The one-dimensional exponential model of Li–H

Four electrons on a continuous line repel by w(r) = exp(−r/3), in atomic units. Fixed nuclei of charges 3 and 1 at x = −2 and 2 attract each with v(x) = −3 exp(−|x + 2|/3) − exp(−|x − 2|/3). E is the lowest singlet, and E′ the lowest triplet. Nuclear repulsion is not included.

Bounds, including those on v, orbital energies and Onsager's cost, are rounded outwards (lower ones down, upper ones up). Gaps and the percentage recovered come from the printed numbers.

Cutting the line at ±17 with Neumann conditions can only lower E, and v ≥ −0.022 outside. With one, two, three or four electrons out there, their repulsion dropped and the rest bounded as below, the energy is at least −5.269 − 0.022 = −5.291, −4.351 − 2 × 0.022 = −4.395, −2.548 − 3 × 0.022 = −2.614 or −4 × 0.022 = −0.088. So a lower bound for |x| < 17 holds on the whole line, up to −5.291.

At the nuclei, v(−2) = −3 − exp(−4/3) = −3.264 and v(2) = −3 exp(−4/3) − 1 = −1.791. Inside the cuts, orbitals 1 to 6 have energies of at least −2.548, −1.809, −1.454, −1.116, −0.787, −0.552. Dropping w gives E ≥ −2 × 2.548 − 2 × 1.809 = −8.714.

Onsager: w is positive definite, so the four electrons with countercharges 2.1 and 0.9 at −2 and 2 have energy ≥ 0, self-terms included. In place of their repulsion, v becomes −0.9 exp(−|x + 2|/3) − 0.1 exp(−|x − 2|/3), at a cost of ½(4 + 2.1² + 0.9²)w(0) + 1.89w(4) ≤ 5.109. The new levels inside the cuts give E ≥ −2 × 0.618 − 2 × 0.307 − 5.109 = −6.959, recovering 57% of w's effect (about 3.06).

A preliminary trial state gives E ≤ −5.65. Bazley's inequality w ≥ P[P(w + c)⁻¹P]⁻¹P − c holds for any projection P and shift c > 0. If P keeps the orbital products with energy under the cutoff −5.65 + 6c, all others stay at or above −5.65, and a finite matrix gives the bound. Projected singly, the pairs in the orbitals (1,1,2,2), even or odd under exchange, would trade means for harmonic means:
pair | number | ⟨w⟩ | 1/⟨1/(w + 0.02)⟩ − 0.02
(1,1) even | 1 | 0.763 | 0.724
(1,2) odd | 3 | 0.575 − 0.069 ≈ 0.506 | 0.455
(1,2) even | 1 | 0.575 + 0.069 ≈ 0.644 | 0.562
(2,2) even | 1 | 0.578 | 0.459
First order is about −8.714 + 0.763 + 3 × 0.506 + 0.644 + 0.578 ≈ −5.211. The cutoff −5.53 keeps 147 singlets and gives −5.664. The best trial state's main configurations in the first eight orbitals have these uncertified weights.
orbitals | energy | in that matrix's lowest state | in the best trial state
(1,1,2,2) | −2 × 2.548 − 2 × 1.809 = −8.714 | 0.3814 | 0.3814
(1,1,2,4) | −2 × 2.548 − 1.809 − 1.116 = −8.021 | 0.2637 | 0.2630
(1,1,2,3) | −2 × 2.548 − 1.809 − 1.454 = −8.359 | 0.2055 | 0.2045
(1,2,2,3) | −2.548 − 2 × 1.809 − 1.454 = −7.620 | 0.0306 | 0.0310
(1,1,2,6) | −2 × 2.548 − 1.809 − 0.552 = −7.457 | 0.0244 | 0.0240
(1,1,2,5) | −2 × 2.548 − 1.809 − 0.787 = −7.692 | 0.0175 | 0.0167
(1,1,3,4) | −2 × 2.548 − 1.454 − 1.116 = −7.666 | 0.0152 | 0.0154
all others | – | 0.0617 | 0.0640

Rayleigh–Ritz with walls at ±17 gives upper bounds, and gaps are relative to w's effect, 3.06.
c | cutoff | Neumann states | lower | upper | gap | time
0.02 | −5.53 | 147 | −5.6633 | −5.6537 | 0.31% | 0.098 s
0.15 | −4.75 | 385 | −5.6589 | −5.6541 | 0.16% | 0.19 s
0.3 | −3.85 | 978 | −5.6571 | −5.6544 | 0.088% | 0.65 s
So −5.6571 ≤ E ≤ −5.6544. The trial state has ⟨Σw⟩ ≈ 2.61 and largest natural occupations 1.989, 1.837, 0.154, 0.016, with 2.59 and 1.41 electrons nearest to x = −2 and 2.

The same method encloses the other state.
state | bound without w (inside the cuts) | main orbitals and weight | lower | upper | minus E
lowest triplet | −8.359 | (1,1,2,3), 56% | −5.5709 | −5.5683 | [0.0835, 0.0888]

Moving the two nuclei gives:
distance | nuclear repulsion | that plus E | E′ − E
3 | 3w(3) = 1.1036 | [−4.8653, −4.8614] | [0.1420, 0.1499]
3.5 | 3w(3.5) = 0.9342 | [−4.8725, −4.8686] | [0.1123, 0.1200]
4 | 3w(4) = 0.79079 | [−4.8664, −4.8636] | [0.0835, 0.0888]
4.5 | 3w(4.5) = 0.6694 | [−4.8570, −4.8531] | [0.0548, 0.0638]
5.5 | 3w(5.5) = 0.4796 | [−4.8368, −4.8328] | [0.0182, 0.0277]
So along this path the total has a local minimum between 3 and 4.